A trapped particle with a non-parabolic dispersion

(a) A particle in four dimensions has the energy K + r², with ħ = 1 and K = 9p² + p/4, where p is the size of its momentum. Enclose its lowest level, written E₀.
(b) As in (a), with K = 9p² + 9p.

Bounds are rounded outwards (lower ones down, upper ones up). Gaps and percentages come from the rounded numbers as printed.

(a) In momentum space the trap acts as the kinetic energy and K as the potential. Renaming p as r gives H = −∇² + V. Here V = 9r² + r/4. The ground state has no node, so work among radial states. Here ∇²ψ = ψ″ + 3ψ′/r, with weight r³.

For real W(r), integrating ‖ψ′ + Wψ‖² by parts gives H = A†A + U, with A = d/dr + W and U = V + div W − W², where div W = W′ + 3W/r (it is enough to treat ψ that vanish near r = 0). As A†A ≥ 0, E₀ ≥ inf U, and a number lies under U if the difference can be written with no negative term.

With W = ar, U = (9 − a²)r² + r/4 + 4a, and inf U is largest near a = 3.00. For W = 3r,
  div W = 12 and W² = 9r²
  U = r/4 + 12
  U − 12 = r/4 ≥ 0
so E₀ ≥ 12.

Upper bound. The mean energy of any trial state is at least E₀. The state ψ = e^(−a²r²/2) has ⟨rⁿ⁺²⟩/⟨rⁿ⟩ = (n + 4)/(2a²) and ⟨r⟩ = 3√π/(4a), and kinetic energy 2a². So ⟨H⟩ = 2a² + 18/a² + 3√π/(16a), which has a minimum near a = 1.74, and a = 7/4 gives E₀ ≤ 49/8 + 288/49 + 3√π/28 < 12.1925.

So 12.0000 ≤ E₀ ≤ 12.1925, a gap of 1.6% of the zero-point energy. Numerically (uncertified) E₀ ≈ 12.19148. On the same scale the lower bound misses it by 1.6%, and the upper by 0.0084%.

(b) Here V = 9r² + 9r.

With W = a, U = 9r² + 9r − a² + 3a/r, and inf U is largest near a = 2.47. For W = 2,
  div W = 6/r and W² = 4
  U = 9r² + 9r − 4 + 6/r
  r(U − 72/5) = 9r³ + 9r² − 92r/5 + 6 = 9r(r − 2/3)² + 21(r − 8/15)² + 2/75 ≥ 0
so E₀ ≥ 72/5 = 14.4.

With W = br + a, U = (9 − b²)r² + (9 − 2ab)r + 4b − a² + 3a/r, and inf U is largest near a = 0.639 and b = 3.00. For W = 3r + 2/3,
  div W = 12 + 2/r and W² = 9r² + 4r + 4/9
  U = 5r + 104/9 + 2/r
  r(U − 143/8) = 5r² − 455r/72 + 2 = 5(r − 91/144)² + 67/20736 ≥ 0
so E₀ ≥ 143/8 = 17.875.

Upper bound. The state ψ = e^(−a²r²/2) has ⟨rⁿ⁺²⟩/⟨rⁿ⟩ = (n + 4)/(2a²) and ⟨r⟩ = 3√π/(4a), and kinetic energy 2a². So ⟨H⟩ = 2a² + 18/a² + 27√π/(4a), which has a minimum near a = 1.96, and a = 31/16 gives E₀ ≤ 961/128 + 4608/961 + 108√π/31 < 18.478.

So 17.875 ≤ E₀ ≤ 18.478, a gap of 3.3% of the zero-point energy. Numerically (uncertified) E₀ ≈ 18.4651. On the same scale the lower bounds 14.400 and 17.875 miss it by 22% and 3.2%, and the upper by 0.070%.